Completing the square for a three-term power-law potential in three dimensions

(a) A particle in three dimensions has H = −∇² + V with V = r⁴ + r²/2 − 4/r (ħ²/2m = 1). E₀ is its lowest energy. Bound E₀ from below by factorizing H, and from above by a trial state.
(b) E₀ is its lowest energy with angular momentum ℓ = 1. The rest is as in (a).
(c) E₀ is its lowest energy with angular momentum ℓ = 3. The rest is as in (a).

Bounds are rounded outwards (lower ones down, upper ones up). Gaps, and the percentages by which bounds miss, come from the rounded numbers as printed.

(a) The ground state has no node, so work among radial states. Here ∇²ψ = ψ″ + 2ψ′/r, with weight r².

For real W(r), integrating ‖ψ′ + Wψ‖² by parts gives H = A†A + U, with A = d/dr + W and U = V + div W − W², where div W = W′ + 2W/r (it is enough to treat ψ that vanish near r = 0). As A†A ≥ 0, E₀ ≥ inf U, and a number lies under U if the difference can be written with no negative term.

With W = a, U = r⁴ + r²/2 − a² + (2a − 4)/r, and inf U is largest near a = 2.10. For W = 9/4,
  div W = 9/(2r) and W² = 81/16
  U = r⁴ + r²/2 − 81/16 + 1/(2r)
  r(U + 4) = r⁵ + r³/2 − 17r/16 + 1/2 = r(r − 1/2)²(r² + r + 5/4) + (r − 11/16)² + 7/256 ≥ 0
so E₀ ≥ −4.

Upper bound. The mean energy of any trial state is at least E₀. The state ψ = e^(−ar) has ⟨rⁿ⁺¹⟩/⟨rⁿ⟩ = (n + 3)/(2a), and kinetic energy a². So ⟨H⟩ = a² + 45/(2a⁴) + 3/(2a²) − 4a, which has a minimum near a = 2.53, and a = 5/2 gives E₀ ≤ 25/4 + 72/125 + 6/25 − 10 = −1467/500 = −2.934.

A more flexible state does better. Take ψ = (1 + 7r/3)φ with φ = e^(−7r/2), so that ψ′/φ = −49r/6 − 7/6. Averaging over the normalized φ², ⟨rⁿ⁺¹⟩/⟨rⁿ⟩ = (n + 3)/7, so ⟨1/r⟩ = 7/2, ⟨r⟩ = 3/7, ⟨r²⟩ = 12/49, ⟨r³⟩ = 60/343, ⟨r⁴⟩ = 360/2401, ⟨r⁵⟩ = 360/2401 and ⟨r⁶⟩ = 2880/16807. Then
  norm = ⟨49r²/9 + 14r/3 + 1⟩ = 4/3 + 2 + 1 = 13/3
  kinetic = ⟨2401r²/36 + 343r/18 + 49/36⟩ = 49/3 + 49/6 + 49/36 = 931/36
  potential = ⟨49r⁶/9 + 14r⁵/3 + 67r⁴/18 + 7r³/3 + r²/2 − 196r/9 − 56/3 − 4/r⟩ = 320/343 + 240/343 + 1340/2401 + 20/49 + 6/49 − 28/3 − 56/3 − 14 = −94308/2401
and E₀ ≤ (931/36 − 94308/2401)/(13/3) < −3.096.

So −4.000 ≤ E₀ ≤ −3.096, a gap of 16% of the kinetic energy (5.73). Numerically (uncertified) E₀ ≈ −3.1533. On the same scale the lower bound misses it by 15%, and the upper bounds −2.934 and −3.096 by 3.8% and 1.0%. In the numerical state, ⟨A†A⟩ makes up 14% of E₀ + 4 and ⟨U + 4⟩ the other 86%.

(b) Writing ψ = rYf(r), with Y a spherical harmonic, makes f a radial function in 5 dimensions, with ∇²f = f″ + 4f′/r and weight r⁴.

For real W(r), integrating ‖f′ + Wf‖² by parts gives H = A†A + U, with A = d/dr + W and U = V + div W − W², where div W = W′ + 4W/r (it is enough to treat f that vanish near r = 0).

With W = a, U = r⁴ + r²/2 − a² + (4a − 4)/r, and inf U is largest near a = 2.07. For W = 2,
  div W = 8/r and W² = 4
  U = r⁴ + r²/2 − 4 + 4/r
  r(U − 7/5) = r⁵ + r³/2 − 27r/5 + 4 = r(r − 1)²(r² + 2r + 7/2) + 5(r − 89/100)² + 79/2000 ≥ 0
so E₀ ≥ 7/5 = 1.4.

Upper bound. The state f = e^(−a²r²/2) has ⟨rⁿ⁺²⟩/⟨rⁿ⟩ = (n + 5)/(2a²) and ⟨r⟩ = 8/(3√π·a), and kinetic energy 5a²/2. So ⟨H⟩ = 5a²/2 + 35/(4a⁴) + 5/(4a²) − 16a/(3√π), which has a minimum near a = 1.54, and a = 3/2 gives E₀ ≤ 45/8 + 140/81 + 5/9 − 8/√π = 5125/648 − 8/√π < 3.396.

So 1.400 ≤ E₀ ≤ 3.396, a gap of 33% of the kinetic energy (5.98). Numerically (uncertified) E₀ ≈ 3.3531. On the same scale the lower bound misses it by 33%, and the upper by 0.72%. In the numerical state, ⟨A†A⟩ makes up 29% of E₀ − 7/5 and ⟨U − 7/5⟩ the other 71%.

(c) Writing ψ = r³Yf(r), with Y a spherical harmonic, makes f a radial function in 9 dimensions, with ∇²f = f″ + 8f′/r and weight r⁸.

For real W(r), integrating ‖f′ + Wf‖² by parts gives H = A†A + U, with A = d/dr + W and U = V + div W − W², where div W = W′ + 8W/r (it is enough to treat f that vanish near r = 0).

With W = a, U = r⁴ + r²/2 − a² + (8a − 4)/r, and inf U is largest near a = 2.98. For W = 3,
  div W = 24/r and W² = 9
  U = r⁴ + r²/2 − 9 + 20/r
  r(U − 10) = r⁵ + r³/2 − 19r + 20 = (r − 4/3)²(r³ + 8r²/3 + 35r/6 + 1871/192) + (1849/1728)(r − 68/43)² ≥ 0
so E₀ ≥ 10.

With W = br² + a, U = (1 − b²)r⁴ + (1/2 − 2ab)r² + 10br − a² + (8a − 4)/r, and inf U is largest near a = 1.40 and b = 0.981. For W = 39r²/40 + 7/5,
  div W = 39r/4 + 56/(5r) and W² = 1521r⁴/1600 + 273r²/100 + 49/25
  U = 79r⁴/1600 − 223r²/100 + 39r/4 − 49/25 + 36/(5r)
  r(U − 63/5) = 79r⁵/1600 − 223r³/100 + 39r²/4 − 364r/25 + 36/5 = (r − 4/3)²[(r − 3)²(79r/1600 + 69839/172800) + 821r²/34560 + 401r/28800] + (109561/172800)(r − 356/331)² ≥ 0
so E₀ ≥ 63/5 = 12.6.

Upper bound. The state f = e^(−a²r²/2) has ⟨rⁿ⁺²⟩/⟨rⁿ⟩ = (n + 9)/(2a²) and ⟨r⟩ = 128/(35√π·a), and kinetic energy 9a²/2. So ⟨H⟩ = 9a²/2 + 99/(4a⁴) + 9/(4a²) − 128a/(35√π), which has a minimum near a = 1.56, and a = 19/12 gives E₀ ≤ 361/32 + 513216/130321 + 324/361 − 608/(105√π) < 12.850.

So 12.600 ≤ E₀ ≤ 12.850, a gap of 2.3% of the kinetic energy (10.9). Numerically (uncertified) E₀ ≈ 12.8040. On the same scale the lower bounds 10.000 and 12.600 miss it by 26% and 1.9%, and the upper by 0.42%. In the numerical state, and for the last W, ⟨A†A⟩ makes up 3% of E₀ − 63/5 and ⟨U − 63/5⟩ the other 97%.